Where Temple's bound loses for ¹Σ⁺, ³Σ⁺ and ³Π in Li₂⁴⁺ beside two charges −1/2 (line, R = 0.8 bohr)

Two electrons move in the continuum around fixed point charges: Li(1), X(1), Li(2) and X(2) lie on a line in that order, with spacing R, where R = 0.8. In atomic units Ĥ = h₁ + h₂ + 1/r₁₂, with h = −∇²/2 − 3/r_Li(1) + (1/2)/r_X(1) − 3/r_Li(2) + (1/2)/r_X(2). Energies omit the Coulomb energy among the centres, −3·(3/2)/0.8 + (1/4)/1.6 + 9/1.6 − (3/2)/2.4 ≈ −0.469. The point group is C∞v, of whose rotations about the z axis only multiples of 45° are used to sort the states. In each of the sectors ¹Σ⁺ (totally symmetric), ³Σ⁺ and ³Π (transforming like x), the levels are E₀ ≤ E₁ ≤ …, with each multiplet counted once. How is a trial function's residual spread over kinetic energy, and what does weighting it gain?

Bounds are rounded outwards (lower ones and ρ down, upper ones up), and gaps and percentages come from the printed numbers. Gaps, w and w·m are rounded up, and shares of ‖r‖² down.

Certified lower bounds on the levels of h include −5.642 (1σ), −5.071 (2σ), −2.255 (1π), −1.959 (3σ), −1.824 (4σ) and −1.488 (2π). Their sums bound the levels of Ĥ, as the repulsion is positive. Bazley's projection, 1/r₁₂ ≥ (Q r₁₂ Q)⁻¹ with Q spanned by the pairs of 39 orbitals, restores part of it:

sector | some low configurations without repulsion | Bazley's E₀ ≥ | Bazley's E₁ ≥
¹Σ⁺ | (1σ)² −11.284, 1σ 2σ −10.713, (2σ)² −10.142 | −10.264 | −9.388
³Σ⁺ | 1σ 2σ −10.713, 1σ 3σ −7.601, 1σ 4σ −7.466 | −10.086 | −7.052
³Π | 1σ 1π −7.897, 2σ 1π −7.326, 1σ 2π −7.130 | −7.264 | −6.748

For a normalized ψ of K symmetrized correlated Gaussians, λ = ⟨Ĥ⟩ is an upper bound and r = (Ĥ − λ)ψ is the residual. If λ < ρ ≤ E₁, then (Ĥ − E₀)(Ĥ − ρ) ≥ 0, which gives Temple's E₀ ≥ λ − ‖r‖²/(ρ − λ). Even with half its kinetic energy, h is certified to stay above −11.4. So with T the electrons' kinetic energy and any s > 0, Ĥ + c ≥ (T + s)/2 for c = 22.8 + s/2. Dividing the product by Ĥ + c discounts the residual's short wavelengths, and gives the weighted bound E₀ ≥ λ − μ(ρ + c)/(ρ − λ) for a certified μ ≥ 2⟨r|(T + s)⁻¹|r⟩. Both norms are rounded up far enough to cover the rounding of λ.

Both norms come from m(t) = ⟨r|exp(−tT)|r⟩, in which kinetic energies above about 1/t are damped: ‖r‖² = m(0), and μ must be at least 2∫exp(−st)m(t)dt over t > 0. That integrand is convex, so trapezoids overestimate it, and any μ ≥ Σ w·m will do. The weight w is exp(−st) times the lengths of the intervals beside t, with 2/s for the unbounded one. Each sector's first table has m for several bases, and that sum for the largest, all rounded up. Its second compares some smaller bases' gaps with their error, estimated by the height δ of their λ above the best one.

¹Σ⁺ has ρ = −9.388, s = 5 and c = 25.3:

t | m, K = 16 | m, K = 64 | m, K = 256 | w | w·m
0 | 17.6 | 3.61 | 0.455 | 1.00×10⁻⁶ | 4.55×10⁻⁷
1×10⁻⁶ | not computed | not computed | 0.0310 | 5.00×10⁻⁶ | 1.55×10⁻⁷
5×10⁻⁶ | not computed | not computed | 0.0104 | 1.90×10⁻⁵ | 1.98×10⁻⁷
2×10⁻⁵ | not computed | 0.587 | 0.00409 | 9.50×10⁻⁵ | 3.89×10⁻⁷
0.0001 | 8.21 | 0.167 | 0.00143 | 0.000480 | 6.87×10⁻⁷
0.0005 | 3.18 | 0.0529 | 0.000480 | 0.00190 | 9.12×10⁻⁷
0.002 | 1.04 | 0.0181 | 0.000166 | 0.00941 | 1.57×10⁻⁶
0.01 | 0.279 | 0.00423 | 3.40×10⁻⁵ | 0.0457 | 1.56×10⁻⁶
0.05 | 0.0551 | 0.000672 | 4.39×10⁻⁶ | 0.148 | 6.50×10⁻⁷
0.2 | 0.00594 | 9.09×10⁻⁵ | 5.31×10⁻⁷ | 0.203 | 1.08×10⁻⁷

The sum is at most 6.69×10⁻⁶. With μ = 6.69×10⁻⁶ and λ = −10.236864 the gap is 6.69×10⁻⁶·15.912/0.848864 ≤ 0.000126, against Temple's 0.455/0.848864 ≤ 0.537. So E₀ ∈ [−10.236990, −10.236864].

K | λ | δ | ‖r‖² | μ | Temple gap/δ | weighted gap/δ
4 | −9.961 | 0.276 | 42.3 | 0.483 | 267 | 49
8 | −10.151 | 0.0859 | 26.4 | 0.120 | 403 | 29
16 | −10.217 | 0.0199 | 17.6 | 0.0437 | 1067 | 42

³Σ⁺ has ρ = −7.052, s = 5 and c = 25.3:

t | m, K = 16 | m, K = 64 | m, K = 256 | w | w·m
0 | 13.8 | 2.59 | 0.498 | 1.00×10⁻⁶ | 4.98×10⁻⁷
1×10⁻⁶ | not computed | not computed | 0.0193 | 5.00×10⁻⁶ | 9.65×10⁻⁸
5×10⁻⁶ | not computed | 0.586 | 0.00563 | 1.90×10⁻⁵ | 1.07×10⁻⁷
2×10⁻⁵ | not computed | 0.176 | 0.00237 | 9.50×10⁻⁵ | 2.26×10⁻⁷
0.0001 | 4.41 | 0.0550 | 0.000806 | 0.000480 | 3.87×10⁻⁷
0.0005 | 1.18 | 0.0197 | 0.000260 | 0.00190 | 4.94×10⁻⁷
0.002 | 0.364 | 0.00677 | 9.09×10⁻⁵ | 0.00941 | 8.56×10⁻⁷
0.01 | 0.0973 | 0.00163 | 2.01×10⁻⁵ | 0.0457 | 9.19×10⁻⁷
0.05 | 0.0187 | 0.000223 | 2.11×10⁻⁶ | 0.148 | 3.13×10⁻⁷
0.2 | 0.00248 | 2.27×10⁻⁵ | 1.53×10⁻⁷ | 0.203 | 3.11×10⁻⁸

The sum is at most 3.93×10⁻⁶. With μ = 3.93×10⁻⁶ and λ = −10.0754835 the gap is 3.93×10⁻⁶·18.248/3.0234835 ≤ 0.0000238, against Temple's 0.498/3.0234835 ≤ 0.165. So E₀ ∈ [−10.0755073, −10.0754835].

K | λ | δ | ‖r‖² | μ | Temple gap/δ | weighted gap/δ
2 | −9.250 | 0.825 | 46.7 | 1.26 | 26 | 13
4 | −9.876 | 0.199 | 40.1 | 0.381 | 71 | 12
8 | −10.041 | 0.0345 | 22.4 | 0.0678 | 217 | 12
32 | −10.0744 | 0.00108 | 5.72 | 0.00252 | 1752 | 14
64 | −10.07537 | 0.000114 | 2.59 | 0.000281 | 7515 | 15

³Π has ρ = −6.748, s = 5 and c = 25.3 (its Gaussians also reach ³Φ, which Bazley's bound puts above −6.202):

t | m, K = 16 | m, K = 64 | m, K = 256 | w | w·m
0 | 7.29 | 1.91 | 0.416 | 5.00×10⁻⁶ | 2.08×10⁻⁶
5×10⁻⁶ | not computed | not computed | 0.0249 | 2.00×10⁻⁵ | 4.98×10⁻⁷
2×10⁻⁵ | not computed | 0.416 | 0.00957 | 9.50×10⁻⁵ | 9.10×10⁻⁷
0.0001 | 2.85 | 0.154 | 0.00342 | 0.000480 | 1.65×10⁻⁶
0.0005 | 0.969 | 0.0454 | 0.00126 | 0.00190 | 2.40×10⁻⁶
0.002 | 0.371 | 0.0136 | 0.000557 | 0.00941 | 5.25×10⁻⁶
0.01 | 0.134 | 0.00369 | 0.000190 | 0.0457 | 8.69×10⁻⁶
0.05 | 0.0303 | 0.000646 | 3.93×10⁻⁵ | 0.148 | 5.82×10⁻⁶
0.2 | 0.00445 | 8.85×10⁻⁵ | 5.58×10⁻⁶ | 0.203 | 1.14×10⁻⁶

The sum is at most 2.85×10⁻⁵. With μ = 2.85×10⁻⁵ and λ = −7.24846 the gap is 2.85×10⁻⁵·18.552/0.50046 ≤ 0.00106, against Temple's 0.416/0.50046 ≤ 0.832. So E₀ ∈ [−7.24952, −7.24846].

K | λ | δ | ‖r‖² | μ | Temple gap/δ | weighted gap/δ
2 | −6.954 | 0.294 | 22.7 | 0.345 | 375 | 106
4 | −7.106 | 0.142 | 16.1 | 0.148 | 317 | 54
8 | −7.196 | 0.0525 | 11.2 | 0.0597 | 476 | 47
16 | −7.237 | 0.0115 | 7.29 | 0.0190 | 1296 | 63

At most 2.72 m(t) of ‖r‖² can lie at kinetic energies T < 1/t, so the rest lies higher. That share is shown for the largest basis, using a lower bound on its ‖r‖². The table also gives the factors by which the error and the two norms fall as K grows, and the enclosure's width relative to the ionization energy (the ion's ground energy, from a separate trial function, less this level's upper bound: −5.639 + 10.236 = 4.597 for ¹Σ⁺, −5.639 + 10.075 = 4.436 for ³Σ⁺, −5.639 + 7.248 = 1.609 for ³Π).

sector | share of ‖r‖² | K | δ falls by | μ by | ‖r‖² by | width | seconds for the largest basis
¹Σ⁺ | 1 − 2.72·0.0310/0.454 ≥ 81% at T > 1000000 | 4 → 16 | 14 | 11 | 2.4 | 0.0027% | 35
³Σ⁺ | 1 − 2.72·0.0193/0.497 ≥ 89% at T > 1000000 | 8 → 64 | 303 | 241 | 8.6 | 0.00054% | 29
³Π | 1 − 2.72·0.0249/0.414 ≥ 83% at T > 200000 | 4 → 16 | 12 | 7.8 | 2.2 | 0.066% | 53